Delsarte–Yudin bounds for 83 particles on the sphere S⁴ with the Gaussian core exp(−4r²)

N = 83 classical particles lie on the unit sphere in ℝ⁵, and r is the chord between two. The energy E sums exp(−4r²) over all 3403 pairs, and E₀ is its minimum.

Bounds are rounded outwards (lower ones down, upper ones up). Gaps come from the printed bounds, and shares of the gap are rounded so that they add up.

With t = x·y = 1 − r²/2, a pair has f(t) = exp(8t − 8). The zonal polynomials of S⁴ are P₁ = t, P₂ = (5t² − 1)/4, P₃ = (7t³ − 3t)/4, P₄ = (21t⁴ − 14t² + 1)/8, P₅ = (33t⁵ − 30t³ + 5t)/8, P₆ = (429t⁶ − 495t⁴ + 135t² − 5)/64, P₇ = (715t⁷ − 1001t⁵ + 385t³ − 35t)/64, … By the addition theorem, each structure factor S_k = 1 + (2/83) Σ_pairs P_k(t) is a sum of squares. For h = Σ c_k P_k,
E = 3444.5 c₀ − 41.5 h(1) + Σ_pairs (f − h) + 41.5 Σ_(k≥1) c_k S_k,
so E₀ ≥ 3444.5 c₀ − 41.5 h(1) if h ≤ f and c₁, c₂, … ≥ 0.

Where should h touch f? The uniform moments are ⟨t^j⟩ = 0, 1/5, 0, 3/35, 0, 1/21, 0, 1/33, … If S₁ to S_m vanished, a particle's 82 partners would have Σ t^j = 83⟨t^j⟩ − 1 = −1, 78/5, −1, 214/35, −1, 62/21, −1, 50/33, … up to j = m. Rule m, the Gauss or Radau quadrature for these sums, puts w partners at each root t of a polynomial. As f's derivatives are nonnegative, its Hermite interpolant there is an h ≤ f. Each has c_k ≥ 0, and proves E₀ ≥ 41.5 Σ w f. The last column is the rule's own 1 + Σ w P_(m+1)(t), which no real configuration can make negative. All entries are calculated from the unrounded t and w.
m | polynomial | t (w) | f(t) | lower bound | S_(m+1)
1 | 82t + 1 | −0.012 (82) | 0.0003043 | 1.0 | −19
2 | (t + 1)(405t − 73) | −1 (13.37), 0.180 (68.63) | 1.125×10⁻⁷, 0.001419 | 4.0 | −21
3 | 385t² + 20t − 73 | −0.462 (39.7), 0.410 (42.3) | 8.314×10⁻⁶, 0.008933 | 15.6 | −8.1
4 | (t + 1)(511t² − 106t − 73) | −1 (3.84), −0.288 (45.79), 0.496 (32.37) | 1.125×10⁻⁷, 3.344×10⁻⁵, 0.01769 | 23.8 | −8.1
5 | 441t³ + 70t² − 169t − 10 | −0.676 (17.29), −0.058 (41.9), 0.576 (22.81) | 1.503×10⁻⁶, 0.0002105, 0.03352 | 32.10 | −3.2
6 | (t + 1)(1113t³ − 91t² − 371t + 13) | −1 (1.34), −0.556 (23.01), 0.035 (38.08), 0.603 (19.57) | 1.125×10⁻⁷, 3.932×10⁻⁶, 0.0004434, 0.04165 | 34.53 | −1.7
7 | 693t⁴ + 420t³ − 322t² − 140t + 13 | −0.841 (5), −0.456 (23.78), 0.080 (34.8), 0.612 (18.42) | 4.001×10⁻⁷, 8.725×10⁻⁶, 0.0006357, 0.04474 | 35.136 | 2.8
At m = 8, the rule has a root outside (−1, 1). Rule 7 has S₉ = 4.7, S₁₀ = −1.2, S₁₁ = −1.4, S₁₂ = 2.0, S₁₃ = 1.1.

For an explicit h of degree 7, round the nodes to −0.8, −0.8, −0.5, −0.5, 0.1, 0.1, 0.6, 0.6 (doubled where h is tangent). Calculated unrounded and shown to 6 decimals, f's divided differences are
order 0: 0.000001, 0.000001, 0.000006, 0.000006, 0.000747, 0.000747, 0.040762, 0.040762
order 1: 0.000004, 0.000019, 0.000049, 0.001234, 0.005973, 0.080031, 0.326098
order 2: 0.000047, 0.000102, 0.001975, 0.007898, 0.148117, 0.492133
order 3: 0.000182, 0.002081, 0.009871, 0.127472, 0.688031
order 4: 0.00211, 0.008656, 0.10691, 0.509599
order 5: 0.007273, 0.070181, 0.366081
order 6: 0.044935, 0.211357
order 7: 0.118873
h = 0.000001 + 0.000004(t + 0.8) + 0.000047(t + 0.8)² + 0.000182(t + 0.8)²(t + 0.5) + 0.00211(t + 0.8)²(t + 0.5)² + 0.007273(t + 0.8)²(t + 0.5)²(t − 0.1) + 0.044935(t + 0.8)²(t + 0.5)²(t − 0.1)² + 0.118873(t + 0.8)²(t + 0.5)²(t − 0.1)²(t − 0.6)
= 0.000272 + 0.003704t + 0.009479t² + 0.004152t³ + 0.035562t⁴ + 0.179308t⁵ + 0.258906t⁶ + 0.118873t⁷
= 0.017544 + 0.066187 P₁ + 0.120697 P₂ + 0.145396 P₃ + 0.127352 P₄ + 0.083813 P₅ + 0.038625 P₆ + 0.01064 P₇.
Here f − h = (t + 0.8)²(t + 0.5)²(t − 0.1)²(t − 0.6)² f⁽⁸⁾(ξ)/40320 ≥ 0, h(1) = 0.6103 and E₀ ≥ 35.10.

Rule 7 violates S₁₀ ≥ 0. Linear programs go further, with h ≤ f proved in interval arithmetic.
degree | k > 7 held at S_k ≈ 0 | nearest shells t (w) with w ≥ 0.01, uncertified | lower bound | next S_k ≤ −0.002 (k ≤ 24) | seconds
10 | 10 | −0.436 (23.05), 0.085 (34.3), 0.612 (18.34) | 35.164 | S₁₁ = −2.3 | 0.04
11 | 10, 11 | −0.267 (15.03), 0.11 (30.64), 0.614 (18.02) | 35.250 | S₁₂ = −0.62 | 0.04
12 | 10, 11, 12 | −0.207 (14.5), 0.12 (28.76), 0.615 (17.93) | 35.270 | S₁₉ = −0.32 | 0.04
19 | 10, 11, 12, 19 | −0.203 (14.44), 0.121 (28.63), 0.615 (17.93) | 35.271 | – | 0.06

The best of 1000 numerical descents has, numerically, 40 kinds of site, with t from −1 to 0.743. Its verified energy gives 35.271 ≤ E₀ ≤ 35.838. Random positions average 69.79, so the correlation energy (the amount that the upper bound saves) is 33.95. Relative to the correlation energy, the gap is 103% at degree 1, 94% at 2, 60% at 3, 35% at 4, 11% at 5, 3.9% at 6, 2.1% at 7, 2.0% at 10, 1.7% at 11, 1.7% at 12 and 1.7% at 19.

Of the remaining gap of 0.567, Σ (f − h) supplies 55.7% (all shares are uncertified, and from unrounded values). Here the trial's pairs are assigned to the relaxed optimum's nearest shell in t:
r | partners, relaxed | partners, trial | share of gap
0.878 | 17.9 | 18.87 | 46.2%
1.326 | 28.6 | 27.95 | 7.8%
1.551 | 14.4 | 14.27 | 0.3%
1.661 | 0.0098 | 2.51 | under 0.1%
1.759 | 17.7 | 16.87 | 0.7%
1.927 | 2.86 | 0.53 | 0.1%
1.988 | 0.45 | 1.01 | 0.6%
The S_k supply 44.3%, with 5.9% from those that the next table leaves out. Forbidding P_k at degree 19 adds the last column to the relative gap. A 0 means zero within the solvers' tolerance.
k | c_k | relaxed S_k | trial S_k | share of gap | loss
1 | 0.0667 | 0 | 2.5×10⁻⁶ | under 0.1% | 104%
2 | 0.122 | 0 | 0.00030 | 0.3% | 97%
5 | 0.0848 | 0 | 0.0043 | 2.7% | 29%
6 | 0.0396 | 0 | 0.022 | 6.4% | 7.5%
7 | 0.0106 | 0 | 0.046 | 3.6% | 1.2%
8 | 0 | 3.5 | 4.7 | 0% | 0
9 | 0 | 2.8 | 0.11 | 0% | 0
10 | 0.00194 | 0 | 1.3 | 18.0% | 0.15%
12 | 0.000908 | 0 | 1.1 | 7.4% | 0.058%

No slack term can exceed the gap, so a ground state has S₁ ≤ 0.567/(41.5c₁) ≤ 0.21, or |Σx| ≤ 4.2.